Completing the square for a quartic potential in two dimensions

(a) A particle in two dimensions has H = −∇² + V with V = r⁴/2 (ħ²/2m = 1). E₀ is its lowest energy. Bound E₀ from below by factorizing H, and from above by a trial state.
(b) E₀ is its lowest energy with angular momentum ℓ = 2. The rest is as in (a).

Bounds are rounded outwards (lower ones down, upper ones up). Gaps, and the percentages by which bounds miss, come from the rounded numbers as printed.

(a) The ground state has no node, so work among radial states. Here ∇²ψ = ψ″ + ψ′/r, with weight r.

For real W(r), integrating ‖ψ′ + Wψ‖² by parts gives H = A†A + U, with A = d/dr + W and U = V + div W − W², where div W = W′ + W/r (it is enough to treat ψ that vanish near r = 0). As A†A ≥ 0, E₀ ≥ inf U, and a number lies under U if the difference can be written with no negative term.

With W = ar, U = r⁴/2 − a²r² + 2a, and inf U is largest near a = 1.00. For W = r,
  div W = 2 and W² = r²
  U = r⁴/2 − r² + 2
  U − 3/2 = r⁴/2 − r² + 1/2 = (1/2)(r² − 1)² ≥ 0
so E₀ ≥ 3/2 = 1.5.

With W = br² + ar, U = (1/2 − b²)r⁴ − 2abr³ − a²r² + 3br + 2a, and inf U is largest near a = 0.859 and b = 0.250. For W = r²/4 + 7r/8,
  div W = 3r/4 + 7/4 and W² = r⁴/16 + 7r³/16 + 49r²/64
  U = 7r⁴/16 − 7r³/16 − 49r²/64 + 3r/4 + 7/4
  U − 42/25 = 7r⁴/16 − 7r³/16 − 49r²/64 + 3r/4 + 7/100 = (r − 6/5)²(7r²/16 + 65r/108 + 7/144) + 23r³/2160 + r²/4800 ≥ 0
so E₀ ≥ 42/25 = 1.68.

Upper bound. The mean energy of any trial state is at least E₀. The state ψ = e^(−ar²/2) has ⟨rⁿ⁺²⟩/⟨rⁿ⟩ = (n + 2)/(2a), and kinetic energy a. So ⟨H⟩ = a + 1/a², which has a minimum near a = 1.26, and a = 4/3 gives E₀ ≤ 4/3 + 9/16 = 91/48 < 1.8959.

A more flexible state does better. Take ψ = (1 + r²/2)φ with φ = e^(−9r²/10), so that ψ′/φ = −9r³/10 − 4r/5. Averaging over the normalized φ², ⟨rⁿ⁺²⟩/⟨rⁿ⟩ = 5(n + 2)/18, so ⟨r²⟩ = 5/9, ⟨r⁴⟩ = 50/81, ⟨r⁶⟩ = 250/243 and ⟨r⁸⟩ = 5000/2187. Then
  norm = ⟨r⁴/4 + r² + 1⟩ = 25/162 + 5/9 + 1 = 277/162
  kinetic = ⟨81r⁶/100 + 36r⁴/25 + 16r²/25⟩ = 5/6 + 8/9 + 16/45 = 187/90
  potential = ⟨r⁸/8 + r⁶/2 + r⁴/2⟩ = 625/2187 + 125/243 + 25/81 = 2425/2187
and E₀ ≤ (187/90 + 2425/2187)/(277/162) = 69691/37395 < 1.8637.

So 1.6800 ≤ E₀ ≤ 1.8637, a gap of 9.9% of the zero-point energy. Numerically (uncertified) E₀ ≈ 1.86109. On the same scale the lower bounds 1.5000 and 1.6800 miss it by 19% and 9.7%, and the upper bounds 1.8959 and 1.8637 by 1.9% and 0.14%. In the numerical state, and for the last W, ⟨A†A⟩ makes up 3% of E₀ − 42/25 and ⟨U − 42/25⟩ the other 97%.

(b) Writing ψ = r²e^(2iθ)f(r) makes f a radial function in 6 dimensions, with ∇²f = f″ + 5f′/r and weight r⁵.

For real W(r), integrating ‖f′ + Wf‖² by parts gives H = A†A + U, with A = d/dr + W and U = V + div W − W², where div W = W′ + 5W/r (it is enough to treat f that vanish near r = 0).

With W = ar, U = r⁴/2 − a²r² + 6a, and inf U is largest near a = 1.44. For W = 3r/2,
  div W = 9 and W² = 9r²/4
  U = r⁴/2 − 9r²/4 + 9
  U − 207/32 = r⁴/2 − 9r²/4 + 81/32 = (1/2)(r² − 9/4)² ≥ 0
so E₀ ≥ 207/32 > 6.468.

Upper bound. The state f = e^(−ar²/2) has ⟨rⁿ⁺²⟩/⟨rⁿ⟩ = (n + 6)/(2a), and kinetic energy 3a. So ⟨H⟩ = 3a + 6/a², which has a minimum near a = 1.59, and a = 3/2 gives E₀ ≤ 9/2 + 8/3 = 43/6 < 7.167.

A more flexible state does better. Take f = (1 + r²/2)φ with φ = e^(−r²), so that f′/φ = −r³ − r. Averaging over the normalized φ², ⟨rⁿ⁺²⟩/⟨rⁿ⟩ = (n + 6)/4, so ⟨r²⟩ = 3/2, ⟨r⁴⟩ = 3, ⟨r⁶⟩ = 15/2 and ⟨r⁸⟩ = 45/2. Then
  norm = ⟨r⁴/4 + r² + 1⟩ = 3/4 + 3/2 + 1 = 13/4
  kinetic = ⟨r⁶ + 2r⁴ + r²⟩ = 15/2 + 6 + 3/2 = 15
  potential = ⟨r⁸/8 + r⁶/2 + r⁴/2⟩ = 45/16 + 15/4 + 3/2 = 129/16
and E₀ ≤ (15 + 129/16)/(13/4) = 369/52 < 7.097.

So 6.468 ≤ E₀ ≤ 7.097, a gap of 8.9% of the height above the bottom of the well. Numerically (uncertified) E₀ ≈ 7.0862. On the same scale the lower bound misses it by 8.7%, and the upper bounds 7.167 and 7.097 by 1.1% and 0.15%. In the numerical state, ⟨A†A⟩ makes up 8% of E₀ − 207/32 and ⟨U − 207/32⟩ the other 92%.